Moment hierarchy for the spin-1/2 anisotropic XY model on the NiAs net, η = 0.25

Spins 1/2 with Pauli matrices X, Y, Z sit on the infinite NiAs net (octahedral and trigonal-prismatic sites). Its 3D cell has four sites (A1, A2, B1, B2), and B1(1,0,0) is B1 shifted by (1,0,0) cells. Each cell's twelve bonds are equivalent, with J = 1: A1–B1, A1–B1(1,0,0), A1–B1(0,−1,0), A1–B2, A1–B2(−1,0,0), A1–B2(0,1,0), A2–B1, A2–B1(1,0,0), A2–B1(0,−1,0), A2–B2(0,0,−1), A2–B2(−1,0,−1), A2–B2(0,1,−1).
H = Σ J (XᵢXⱼ + η YᵢYⱼ) counts each bond once, with η = 0.25. Bound the ground-state energy per site, e.

Bounds and proved ranges are rounded outwards (lower ends down, upper ends up). Gaps and percentages come from the printed numbers.

Let x be the mean of ⟨XX⟩ over the bonds and y that of ⟨YY⟩ over the bonds. Then e = 3x + 0.75 y. Squares give a first bound. Products are symmetrized, so that anticommuting strings cancel, and a string outside H is bounded by ±1.
Call A1 site 0 and B1, B2, B1(1,0,0), B1(0,−1,0), B2(−1,0,0), B2(0,1,0) sites 1 to 6, with T₁ = X₀X₁+X₀X₂+X₀X₃+X₀X₄+X₀X₅+X₀X₆ and T₂ = Y₀Y₁+Y₀Y₂+Y₀Y₃+Y₀Y₄+Y₀Y₅+Y₀Y₆. For V = 6.4 + T₁ + 0.3 T₂,
  0 ≤ V² = 40.96 + 12.8 T₁ + 3.84 T₂ + T₁² + 0.6 T₁T₂ + 0.09 T₂².
On average T₁ = 6x, T₂ = 6y, T₁² ≤ 36, T₁T₂ ≤ 6 and T₂² ≤ 36, so 76.8 x + 23.04 y ≥ −83.8.
Multiplying by 0.03255 gives e ≥ −2.72769 + R, with the remainder R = 0.50016 x + 0.00005 y (rounded away from zero). Since x ≥ −1 and y ≥ −1, R ≥ −0.50021. So e ≥ −3.2279.

Any state bounds e from above. These repeat a unit along the given cell vectors, perhaps with commuting or disjoint gates on top, so that interval arithmetic can evaluate them on the infinite lattice.
optimized unit | repeated by | e ≤
four unentangled spins | (1,0,0) (0,1,0) (0,0,1) | −3 + 10⁻⁶
four spins with 12 commuting gates exp(−iθSᶻSᶻ), one a bond, in local axes | (1,0,0) (0,1,0) (0,0,1) | −3.0093
one 16-site cluster | (1,2,0) (1,0,1) (1,0,−1) | −3.0052
one 16-site cluster joined by four 4-site gates | (2,2,0) (1,0,1) (1,0,−1) | −3.0077

The matrix ⟨P†Q⟩ over any list of operators is positive semidefinite in every state. A ground state averaged over symmetries keeps its energy, so entries can be equated under translations and 24 point operations, and many vanish or coincide by spin symmetries and time reversal. Optimizing over the remaining entries, or moments, is a semidefinite program, whose dual certificate is verified in interval arithmetic. Lists are centred on A1 and B1, with 1 included, and reach is the sum of an operator's sites' distances from the centre, in bonds. For example, with A1, B1, B2, B1(1,0,0) as sites 0 to 3, the matrix's real part includes
P \ Q | X₀ | X₁ | X₂ | iZ₀Y₂ | iZ₀Y₃
X₀ | 1 | x | x | y | y
X₁ | x | 1 | ⟨X₁X₂⟩ | 0 | 0
X₂ | x | ⟨X₁X₂⟩ | 1 | −⟨Z₀Z₂⟩ | 0
iZ₀Y₂ | y | 0 | −⟨Z₀Z₂⟩ | 1 | ⟨Y₂Y₃⟩
iZ₀Y₃ | y | 0 | 0 | ⟨Y₂Y₃⟩ | 1

rung | operators added (how many at each centre) | moments | e ≥ | relative gap to −3.0093 | uncertified x, y | seconds
1 | X, Y, Z to reach 1 (21+21); H's own bond strings to reach 1 (12+12) | 21 | −3.0924 | 2.8% | −0.97, −0.24 | <0.1
2 | X, Y, Z to reach 2 (81+75) | 87 | −3.0924 | 2.8% | −0.97, −0.24 | <0.1
3 | other Pauli strings on bonds to reach 1 (42+42) | 87 | −3.0116 | 0.076% | −1.00, −0.03 | 0.2
4 | products of spins two steps apart to reach 2 (315+297) | 1077 | −3.0106 | 0.043% | −1.00, −0.03 | 2
5 | three-spin products to reach 2 (405+405) | 1077 | −3.0096 | 0.010% | −1.00, −0.03 | 2
6 | H's own bond strings to reach 3 (72+72); other Pauli strings on bonds to reach 3 (252+252) | 3852 | −3.0095 | 0.0066% | −1.00, −0.03 | 34
Three-spin products live on connected triples.

Starting from rung 5's −3.0096, each group of operators is either dropped or extended by one shell, and the extensions' gains were used to choose rung 6:
operators | e ≥ if dropped | next reach (how many) | moments | e ≥ if extended
X, Y, Z | −3.0096 | not run | – | –
H's own bond strings | −3.0096 | 3 (72+72) | 1847 | −3.0096
other Pauli strings on bonds | −3.0099 | 3 (252+252) | 3042 | −3.0095
products of spins two steps apart | −3.0107 | not run | – | –
three-spin products | −3.0106 | not run | – | –

Rung 6 raises the −3.2279 worked out above to −3.0095, with a separate certificate that isn't printed. So −3.0095 ≤ e ≤ −3.0093. Diagonalizing 16 sites with periods (2,0,0) (1,2,0) (0,0,1) gives an uncertified −3.0095. Minimizing and maximizing a mean under rung 5 and e ≤ −3.0093 bounds it too.
symmetry-averaged mean | rung 6, uncertified | best trial state | proved range
x | −0.997 | −0.997 | −0.998 to −0.995
y | −0.025 | −0.025 | −0.031 to −0.021
XX on A1–A2 (2 steps) | 0.996 | not run | 0.994 to 0.998
XX on A1–A1(1,0,0) (2 steps) | 0.996 | not run | 0.994 to 0.998
XX on A1–B1(1,1,0) (3 steps) | −0.996 | not run | ≤ −0.992
XX on A1–B1(0,0,1) (3 steps) | −0.996 | not run | ≤ −0.992
XX on A1–A1(0,0,1) (4 steps) | 0.997 | not run | not run

At other values of η, rung 5 and a state with commuting gates, its repeating unit and angles chosen afresh for each row, give these bounds, beside the rung's uncertified means:
η | e ≥ | e ≤ | relative gap | x | y | XX on A1–A2
−0.35 | −3.0191 | −3.0183 | 0.027% | −0.99 | 0.04 | 0.99
−0.15 | −3.0035 | −3.0033 | 0.0067% | −1.00 | 0.02 | 1.00
0.05 | −3.0004 | −3.0003 | 0.0033% | −1.00 | −0.01 | 1.00
0.45 | −3.0320 | −3.0301 | 0.063% | −0.99 | −0.05 | 0.99
0.65 | −3.0704 | −3.0625 | 0.26% | −0.97 | −0.08 | 0.97
1.05 | −3.3538 | −3.2891 | 2.0% | −0.28 | −0.80 | 0.21